Ground-state bootstrap of three coupled Kerr oscillators with three-photon driving

Bosonic modes a, b and c have, with no cut-off on the number of quanta,
  H = a†²a² + 0.5(a†³ + a³) + b†²b² + 0.5(b†³ + b³) + c†²c² + 0.5(c†³ + c³) − 0.5(a†b + b†a) − 0.5(b†c + c†b) − 0.5(a†c + c†a).
Bound its lowest eigenvalue E₀ on both sides.

Bounds, including derived ones, are rounded outwards (lower ones down, upper ones up). Widths and growth factors come from the printed numbers.

H conserves a†a + b†b + c†c modulo 3. Means are taken in a ground state, averaged over all phase rotations that fix H, (b, c) → (c, b), (a, b) → (b, a) and complex conjugation, so they are real. The equations of motion are
  [a, H] = 2a†a² + 1.5a†² − 0.5b − 0.5c
  [b, H] = 2b†b² + 1.5b†² − 0.5a − 0.5c
  [c, H] = 2c†c² + 1.5c†² − 0.5a − 0.5b
Stationarity, ⟨[O, H]⟩ = 0, gives
  O = a³: 6⟨a†a⁴⟩ + 4.5⟨a†²a²⟩ + 6⟨a³⟩ − 1.5⟨a²b⟩ − 1.5⟨a²c⟩ + 9⟨a†a⟩ + 3 = 0
  O = b³: 6⟨b†b⁴⟩ + 4.5⟨b†²b²⟩ − 1.5⟨ab²⟩ + 6⟨b³⟩ − 1.5⟨b²c⟩ + 9⟨b†b⟩ + 3 = 0
  O = c³: 6⟨c†c⁴⟩ + 4.5⟨c†²c²⟩ − 1.5⟨ac²⟩ − 1.5⟨bc²⟩ + 6⟨c³⟩ + 9⟨c†c⟩ + 3 = 0
No operator lowers the ground energy, so ⟨O†[H, O]⟩ ≥ 0:
  O = a: −2⟨a†²a²⟩ − 1.5⟨a³⟩ + 0.5⟨b†a⟩ + 0.5⟨c†a⟩ ≥ 0
  O = a†: 2⟨a†²a²⟩ + 1.5⟨a³⟩ + 4⟨a†a⟩ − 0.5⟨b†a⟩ − 0.5⟨c†a⟩ ≥ 0
  O = a†a: −4.5⟨a³⟩ + 0.5⟨b†a⟩ + 0.5⟨c†a⟩ ≥ 0
  O = a†b: 2⟨a†²b†a²b⟩ − 2⟨a†b†²ab²⟩ + 1.5⟨b†a³b⟩ − 1.5⟨a†ab³⟩ + 0.5⟨a†b†a²⟩ + 4⟨a†b†ab⟩ + 0.5⟨a†c†ab⟩ − 0.5⟨b†²ab⟩ − 0.5⟨b†c†ab⟩ − 2⟨b†²b²⟩ − 1.5⟨b³⟩ + 0.5⟨b†a⟩ + 0.5⟨c†b⟩ ≥ 0

By themselves, squares O†O with O above degree 2 add nothing, since their leading terms can't cancel. They count in the rows that impose both ⟨O†O⟩ ≥ 0 and ⟨O†[H, O]⟩ ≥ 0. The table has the least and greatest ⟨H⟩ that the constraints allow, for all O up to a degree, from exactly checked semidefinite duals. The width between them is relative to 0.491, the best upper bound's gain over the best coherent state, whose energy is about −3.290.

constraints | free moments | lower | upper | width | seconds
squares only | 11 | −5.434 | none | — | 0.05
both, degree 2 | 20 | −5.434 | −0.479 | 10 | 0.2
both, degree 3 | 69 | −3.991 | −0.615 | 6.9 | 2
both, degree 4 | 169 | −3.793 | −2.167 | 3.3 | 27

A trial state with 18 oscillator states a mode gives E₀ ≤ −3.781. With constraints left out at degree 3, each bound's distance from the opposite end of the best interval, [−3.793, −3.781], grows by the factor in brackets:

restriction | lower | upper
O above degree 2 only annihilates | −4.909 (×5.4) | −0.516 (×1.0)
O above degree 2 has at most one creation operator | −4.553 (×3.7) | −0.568 (×1.0)
no O above degree 2 mixes modes | −4.513 (×3.5) | −0.552 (×1.0)
⟨O†[H, O]⟩ ≥ 0 only to degree 2, stationarity kept | −4.019 (×1.1) | −0.591 (×1.0)
⟨O†O⟩ only to degree 2 | −5.434 (×7.9) | −0.488 (×1.0)

With ⟨H⟩ at most the trial state's energy, the constraints bound other means, beside uncertified values.

mean of | certified at degree 3 | an optimum with squares only
a†a | [1.12, 1.53] | 1.75
a†²a² | [1.15, 1.99] | 2.28
a†b + b†a | [1.98, 2.88] | 3.33
a†b†ab | [1.20, 2.18] | 2.96

The best coherent state, rounded to a = −1.2, b = −1.2 and c = −1.2, gives E₀ ≤ −3.283. The ratio ⟨a†²a²⟩/⟨a†a⟩² is in [0.4, 1.6], which doesn't decide between bunching and antibunching.